From D towards DQG, one inequality at a time: H₃SiCHO with Si–C at 3.3 Å, (4e, 4o)

The model geometry is Cs, with these bond lengths in Å: C–O 1.20; Si–C 1.93; C–H1 1.12; Si–H2, Si–H4 1.49; Si–H3 1.49. Angles: O–C–Si 123°, H3–Si–C 110°, H2–Si–C 108°, H1–C–Si 117°. Dihedrals: H2–Si–C–O 121°, H3–Si–C–O 0°, H1–C–Si–H3 180°. From there Si–C is set to 3.3 Å, the pieces moving rigidly. H is the Coulomb Hamiltonian of 4 electrons in the 4 natural orbitals of a ¹A′ CASSCF/def2-SVP solution, with 14 inner orbitals (12 a′, 2 a″) kept full. This finite model is defined by its integrals in double precision, and its lower bounds say nothing about the continuum.

Orbitals (Cs labels; main atomic weights):
1 (a″): π(C–O); O 2p 65%, C 2p 35%
2 (a′): σ(Si–C); Si 3p 39%, C 2p 31%
3 (a′): σ*(Si–C); Si 3p 39%, C 2p 27%, C 2s 11%
4 (a″): π*(C–O); C 2p 63%, O 2p 35%

The determinant Φ with occupations |2200⟩ lies at −403.6326 hartree. E is H's lowest singlet eigenvalue, in millihartree (mEh) from there, and −E will be called the correlation energy. Starting from the D lower bound, how much does each short violated inequality of type Q or G buy?

Energy bounds are rounded outwards (lower ones down, upper ones up). The gaps and percentages that follow come from the printed numbers.

⟨H⟩ is linear in the one- and two-electron density matrices (the moments), so its minimum under conditions that every state obeys is a lower bound, here certified in interval arithmetic. The minimizing moments are called the optimum. With annihilators a, occupations n = a†a and their total N, ⟨B†B⟩ ≥ 0 for any linear combination B of monomials aa (D), a†a† (Q) or a†a (G). The moments are spin-invariant, and obey the sum rules ⟨X(N − 4)⟩ = ⟨XS_z⟩ = 0 for X = 1 or a†a.

Full CI (12 ¹A′ functions) gives a state Ψ with the leading weights |2200⟩ 0.791, |2020⟩ 0.167, |0202⟩ 0.031, |0022⟩ 0.0066, |1111⟩ 0.0032 and occupations 1.921, 1.649, 0.351, 0.079. Ψ proves E ≤ −100.722 and is numerically exact, so a lower bound's gap to that is its own slack. D gives E ≥ −515.0, a gap of 411% of the correlation energy, and DQG gives E ≥ −102.373 (1.6%, in 0.03 s). Each step below finds a few monomials that expose a violation in the last optimum, imposes the condition on all their combinations (a small block of its matrix), and minimizes again. Progress is given as a share of the way from D to DQG. Moments are uncertified, and those of the D optimum include the occupations 1.869, 1.651, 0.349, 0.131.

Step 1. The optimum violates Q on orbital 1 [π(C–O)]. For B = a†₁↑a†₁↓, B†B = (1−n₁↑)(1−n₁↓) = 1 − n₁↑ − n₁↓ + n₁↑n₁↓ has the mean 0.038 in Ψ, but −0.869 in that optimum. Then E ≥ −299.5, up by 215.5, and 52% of the way.

Step 2. The optimum violates G on orbitals 1 [π(C–O)], 2 [σ(Si–C)] and 4 [π*(C–O)]. Take B₁ = a†₄↑a₂↓ and B₂ = a†₁↑a₂↓.
rounded mean of | Ψ | after step 1
B₁†B₁ = n₂↓(1−n₄↑) = n₂↓ − n₂↓n₄↑ | 0.792 | 0.261
B₂†B₂ = (1−n₁↑)n₂↓ = n₂↓ − n₁↑n₂↓ | 0.031 | −0.100
B₁†B₂ = −n₂↓a†₁↑a₄↑ | 0.000 | 0.503
The last column's −0.100 for B₂ is already impossible, and the cross term makes it worse. For B = B₁ − B₂, ⟨B†B⟩ = 0.261 − 0.100 − 2×0.503 = −0.845, against 0.823 in Ψ. Then E ≥ −256.5, up by 43.0, and 63% of the way.

Step 3. The optimum violates Q on orbitals 1 [π(C–O)] and 2 [σ(Si–C)]. Take B₁ = a†₂↑a†₂↓ and B₂ = a†₁↑a†₁↓.
rounded mean of | Ψ | after step 2
B₁†B₁ = (1−n₂↑)(1−n₂↓) = 1 − n₂↑ − n₂↓ + n₂↑n₂↓ | 0.174 | 0.385
B₂†B₂ = (1−n₁↑)(1−n₁↓) = 1 − n₁↑ − n₁↓ + n₁↑n₁↓ | 0.038 | 0.000
B₁†B₂ = a₂↓a₂↑a†₁↑a†₁↓ = a†₁↑a†₁↓a₂↓a₂↑ | 0.002 | −0.732
In the last column B₂ has a mean square of about zero, which by Cauchy–Schwarz leaves no room for such a cross term. For B = B₁ + B₂, ⟨B†B⟩ = 0.385 + 0.000 − 2×0.732 = −1.079, against 0.216 in Ψ. Then E ≥ −253.5, up by 3.0, and 63% of the way.

Step 4. The optimum violates Q on orbitals 1 [π(C–O)] and 4 [π*(C–O)]. Take B₁ = a†₁↑a†₁↓ and B₂ = a†₁↑a†₄↓.
rounded mean of | Ψ | after step 3
B₁†B₁ = (1−n₁↑)(1−n₁↓) = 1 − n₁↑ − n₁↓ + n₁↑n₁↓ | 0.038 | 0.000
B₂†B₂ = (1−n₁↑)(1−n₄↓) = 1 − n₁↑ − n₄↓ + n₁↑n₄↓ | 0.001 | −0.062
B₁†B₂ = −(1 − n₁↑)a†₄↓a₁↓ | 0.000 | 0.222
The last column's −0.062 for B₂ is already impossible, and the cross term makes it worse. For B = B₁ − B₂, ⟨B†B⟩ = 0.000 − 0.062 − 2×0.222 = −0.506, against 0.039 in Ψ. Then E ≥ −191.9, up by 61.6, and 78% of the way.

Step 5. The optimum violates G on orbitals 1 [π(C–O)], 2 [σ(Si–C)] and 3 [σ*(Si–C)]. Take B₁ = a†₁↑a₂↓ and B₂ = a†₁↑a₃↓.
rounded mean of | Ψ | after step 4
B₁†B₁ = (1−n₁↑)n₂↓ = n₂↓ − n₁↑n₂↓ | 0.031 | 0.004
B₂†B₂ = (1−n₁↑)n₃↓ = n₃↓ − n₁↑n₃↓ | 0.007 | −0.002
B₁†B₂ = (1 − n₁↑)a†₂↓a₃↓ | 0.000 | 0.171
The last column's −0.002 for B₂ is already impossible, and the cross term makes it worse. For B = B₁ − B₂, ⟨B†B⟩ = 0.004 − 0.002 − 2×0.171 = −0.340, against 0.038 in Ψ. Then E ≥ −175.3, up by 16.6, and 82% of the way.

Step 6. The optimum violates G on orbitals 2 [σ(Si–C)] and 3 [σ*(Si–C)]. Take B₁ = a†₃↓a₂↓ and B₂ = a†₂↑a₃↑.
rounded mean of | Ψ | after step 5
B₁†B₁ = n₂↓(1−n₃↓) = n₂↓ − n₂↓n₃↓ | 0.823 | 0.740
B₂†B₂ = (1−n₂↑)n₃↑ = n₃↑ − n₂↑n₃↑ | 0.175 | 0.080
B₁†B₂ = a†₂↓a₃↓a†₂↑a₃↑ = a†₂↑a†₂↓a₃↓a₃↑ | −0.378 | −0.451
In the last column the cross term's size exceeds the Cauchy–Schwarz limit √(0.740×0.080) = 0.243. For B = B₁ + 2B₂, ⟨B†B⟩ = 0.740 + 4×0.080 − 4×0.451 = −0.744, against 0.011 in Ψ. Then E ≥ −151.0, up by 24.3, and 88% of the way.

Step 7. The optimum violates Q on orbitals 2 [σ(Si–C)] and 3 [σ*(Si–C)]. Take B₁ = a†₂↑a†₂↓ and B₂ = a†₂↑a†₃↓.
rounded mean of | Ψ | after step 6
B₁†B₁ = (1−n₂↑)(1−n₂↓) = 1 − n₂↑ − n₂↓ + n₂↑n₂↓ | 0.174 | 0.073
B₂†B₂ = (1−n₂↑)(1−n₃↓) = 1 − n₂↑ − n₃↓ + n₂↑n₃↓ | 0.001 | −0.009
B₁†B₂ = −(1 − n₂↑)a†₃↓a₂↓ | 0.000 | 0.149
The last column's −0.009 for B₂ is already impossible, and the cross term makes it worse. For B = B₁ − B₂, ⟨B†B⟩ = 0.073 − 0.009 − 2×0.149 = −0.234, against 0.175 in Ψ. Then E ≥ −149.2, up by 1.8, and 89% of the way.

Step 8. The optimum violates Q on orbitals 1 [π(C–O)] and 4 [π*(C–O)]. Take B₁ = a†₄↑a†₄↓ and B₂ = a†₁↑a†₁↓.
rounded mean of | Ψ | after step 7
B₁†B₁ = (1−n₄↑)(1−n₄↓) = 1 − n₄↑ − n₄↓ + n₄↑n₄↓ | 0.959 | 0.935
B₂†B₂ = (1−n₁↑)(1−n₁↓) = 1 − n₁↑ − n₁↓ + n₁↑n₁↓ | 0.038 | 0.029
B₁†B₂ = a₄↓a₄↑a†₁↑a†₁↓ = a†₁↑a†₁↓a₄↓a₄↑ | −0.191 | −0.331
For B = B₁ + 2B₂, the last column gives ⟨B†B⟩ = 0.935 + 4×0.029 − 4×0.331 = −0.273, against 0.347 in Ψ. Then E ≥ −144.4, up by 4.8, and 90% of the way.

Step 9. The optimum violates Q on orbitals 1 [π(C–O)], 2 [σ(Si–C)] and 3 [σ*(Si–C)]. Take B₁ = a†₃↑a†₃↓, B₂ = a†₂↑a†₂↓ and B₃ = a†₁↑a†₁↓.
rounded mean of | Ψ | after step 8
B₁†B₁ = (1−n₃↑)(1−n₃↓) = 1 − n₃↑ − n₃↓ + n₃↑n₃↓ | 0.823 | 0.839
B₂†B₂ = (1−n₂↑)(1−n₂↓) = 1 − n₂↑ − n₂↓ + n₂↑n₂↓ | 0.174 | 0.167
B₃†B₃ = (1−n₁↑)(1−n₁↓) = 1 − n₁↑ − n₁↓ + n₁↑n₁↓ | 0.038 | 0.100
B₁†B₂ = a₃↓a₃↑a†₂↑a†₂↓ = a†₂↑a†₂↓a₃↓a₃↑ | −0.378 | −0.379
B₁†B₃ = a₃↓a₃↑a†₁↑a†₁↓ = a†₁↑a†₁↓a₃↓a₃↑ | −0.003 | −0.144
B₂†B₃ = a₂↓a₂↑a†₁↑a†₁↓ = a†₁↑a†₁↓a₂↓a₂↑ | 0.002 | −0.129
For B = B₁ + 2B₂ + 2B₃, the last column gives ⟨B†B⟩ = 0.839 + 4×0.167 + 4×0.100 − 4×0.379 − 4×0.144 − 8×0.129 = −1.217, against 0.163 in Ψ. Then E ≥ −144.1, up by 0.3, and 90% of the way.

Step 10. The optimum violates Q on orbitals 1 [π(C–O)], 2 [σ(Si–C)] and 3 [σ*(Si–C)]. Take B₁ = a†₁↑a†₁↓ and B₂ = a†₂↑a†₃↓.
rounded mean of | Ψ | after step 9
B₁†B₁ = (1−n₁↑)(1−n₁↓) = 1 − n₁↑ − n₁↓ + n₁↑n₁↓ | 0.038 | 0.102
B₂†B₂ = (1−n₂↑)(1−n₃↓) = 1 − n₂↑ − n₃↓ + n₂↑n₃↓ | 0.001 | 0.005
B₁†B₂ = a₁↓a₁↑a†₂↑a†₃↓ = a†₂↑a†₃↓a₁↓a₁↑ | 0.000 | −0.104
In the last column the cross term's size exceeds the Cauchy–Schwarz limit √(0.102×0.005) = 0.023. For B = B₁ + B₂, ⟨B†B⟩ = 0.102 + 0.005 − 2×0.104 = −0.101, against 0.039 in Ψ. Then E ≥ −143.5, up by 0.6, and 90% of the way.

Some later steps, taken in the same way:
step | type | the block's lowest eigenvalue | E ≥ | of the way | gap over −E
15 | Q | −0.058 | −114.0 | 97% | 13%
20 | G | −0.0084 | −107.1 | 99% | 6.3%
27 | Q | −0.00028 | −106.5 | 99% | 5.7%

At step 10, withdrawing the block of step 1, 2, 3, 4, 5, 6, 7, 8, 9 or 10 would cost under 0.1, under 0.1, under 0.1, 69.2, 17.3, 26.4, 5.5, 4.9, 0.2 or 0.6 mEh. After step 27 the search finds nothing more to add. After step 27, the whole matrices still have an eigenvalue of −0.014 in Q and −0.059 in G.